A spin-4 Bose gas with collision energies 9, 0, 1, 7, 6: bounds for all particle numbers

N bosons of spin f = 4 share one spatial mode, so each has 9 states. With n_F the number of pairs of total spin F = 0, 2, 4, 6, 8,
H = 9 n₀ + n₄ + 7 n₆ + 6 n₈.
Bound the ground-state energy E_N for every N, and the energy per pair e = lim 2E_N/N².

After allowing for any numerical error, bounds are rounded outwards (lower ones down, upper ones up), and the certificate's constant and x_F terms down. Gaps and percentages come from the printed numbers, and pair fractions are rounded to sum to 1.

The energy per pair is linear in the fractions x_F of pairs with each F, and any condensate bounds it from above. In one Zeeman state the x_F are squared Clebsch–Gordan coefficients, and the energies are about 6 for |4⟩, 6.467 for |3⟩, 4.681 for |2⟩, 4.014 for |1⟩ and 4.860 for |0⟩. The lowest has x = (0, 50/231, 180/1001, 7/33, 56/143). Among all superpositions of two Zeeman states, the following have the two lowest interior minima. The state √p |4⟩ + √(1 − p) |−3⟩ has 6 p² + (97/15) (1 − p)² + (4684/2145) p(1 − p), which is at most 3.658 at p = 0.523. The state √p |4⟩ + √(1 − p) |−2⟩ has 6 p² + (3347/715) (1 − p)² + (2032/429) p(1 − p), which is at most 3.782 at p = 121/311. Varying all 9 amplitudes gives e ≤ 3.658, with x ≈ (0, 0.212, 0.244, 0.149, 0.395).

For k = 1, …, 8, the rank-k multipole's square, N + 2 Σ R_k(F) n_F with the 6j symbol R_k(F) = 9{4 4 F; 4 4 k}, isn't negative. So G_k = Σ R_k(F) x_F ≥ −1/(N − 1), which tends to 0. Minimizing over the x_F under such conditions bounds e from below. Start from e ≥ 0 at x₂ = 1, and each time impose the violated one that gains most. Bounds come from the unrounded minima.
1. G₁ = (−20 x₀ − 17 x₂ − 10 x₄ + x₆ + 16 x₈)/20 is −0.85 there. Imposing G₁ ≥ 0 gives e ≥ 2.923, at x₄ = 8/13 and x₈ = 5/13. In its place, G₄ (which was −0.15) would give 1.169, G₆ (which was −0.51) would give 0.587 and G₃ (which was −0.22) would give 0.313.
2. G₄ = (2002 x₀ − 299 x₂ − 467 x₄ + 721 x₆ + 196 x₈)/2002 is −0.106 there. Imposing G₄ ≥ 0 gives e ≥ 3.269, at x₀ ≈ 0.019, x₂ ≈ 0.464 and x₈ ≈ 0.517. In its place, G₅ (which was −0.17) would give 2.995.
3. G₆ = (2860 x₀ − 1469 x₂ + 1030 x₄ + 601 x₆ + 16 x₈)/2860 is −0.22 there. Imposing G₆ ≥ 0 gives e ≥ 3.462, at x₀ ≈ 0.045, x₂ ≈ 0.255, x₄ ≈ 0.229 and x₈ ≈ 0.471.
All 8 now hold. As Σ x_F = 1,
9 x₀ + x₄ + 7 x₆ + 6 x₈ ≥ 3.4619 + 2.314 G₁ + 6.965 G₄ + 0.8866 G₆ + 0.7277 x₆,
so for every N, 3.4619 N(N − 1) − 10.1656 N ≤ 2E_N ≤ 3.658 N(N − 1). This certificate is rounded. The unrounded one, which isn't printed, proves the stronger 3.462.

Unrounded, the best condensate has G₁ ≈ 0.022, G₂ ≈ 0.21, G₃ ≈ 0.15, G₄ ≈ 0.0037, G₅ ≈ 0.094, G₆ ≈ 0.013, G₇ ≈ 0.16, G₈ ≈ 0.13. With its energy rounded up to 3.658, the excess of 0.1961 over 3.4619 comes from the certificate's terms (multiplier times value in the unrounded state), led by 0.7277·0.149 for x₆ (55%), 2.314·0.0217 for G₁ (26%), 6.965·0.00366 for G₄ (13%) and 0.8866·0.0127 for G₆ (6%).

Any q of the bosons have at least the q-particle ground energy, so that energy per pair also bounds e. It can be taken for the plain H, or after subtracting the best multiples of the G_k.
q | levels | e ≥, plain | e ≥, with G_k | gap | time
2 | 5 | 0.000 | 3.462 | 19% | <1 ms
3 | 13 | 0.999 | 3.462 | 19% | 0.1 s
4 | 33 | 2.330 | 3.470 | 18% | 0.3 s
6 | 151 | 2.647 | 3.478 | 17% | 0.6 s
8 | 526 | 3.031 | 3.483 | 17% | 2 s
Gaps are shares of 211/45 − 3.658, the gain over the mean pair energy. So 3.483 ≤ e ≤ 3.658, with the lower bound from the row q = 8, whose own certificate isn't printed. With the energy capped at that upper bound, the linear program proves that the optimal condensate has x₀ ≤ 0.066 and a spin per boson, √(20 G₁), of at most 1.31.

At finite N, the bounds on E_N are:
N | ≥ (same certificate) | ≥ (linear program at this N) | ≤ (diagonalization) | ≤ (condensate)
6 | 21.4 | 32.4 | 39.8 | 54.9
8 | 56.2 | 67.1 | 84.9 | 102.5
9 | 78.8 | 89.0 | 110.2 | 131.7
12 | 167.4 | 174.8 | 214.3 | 241.5
16 | 334.1 | 334.1 | 407.4 | 439.0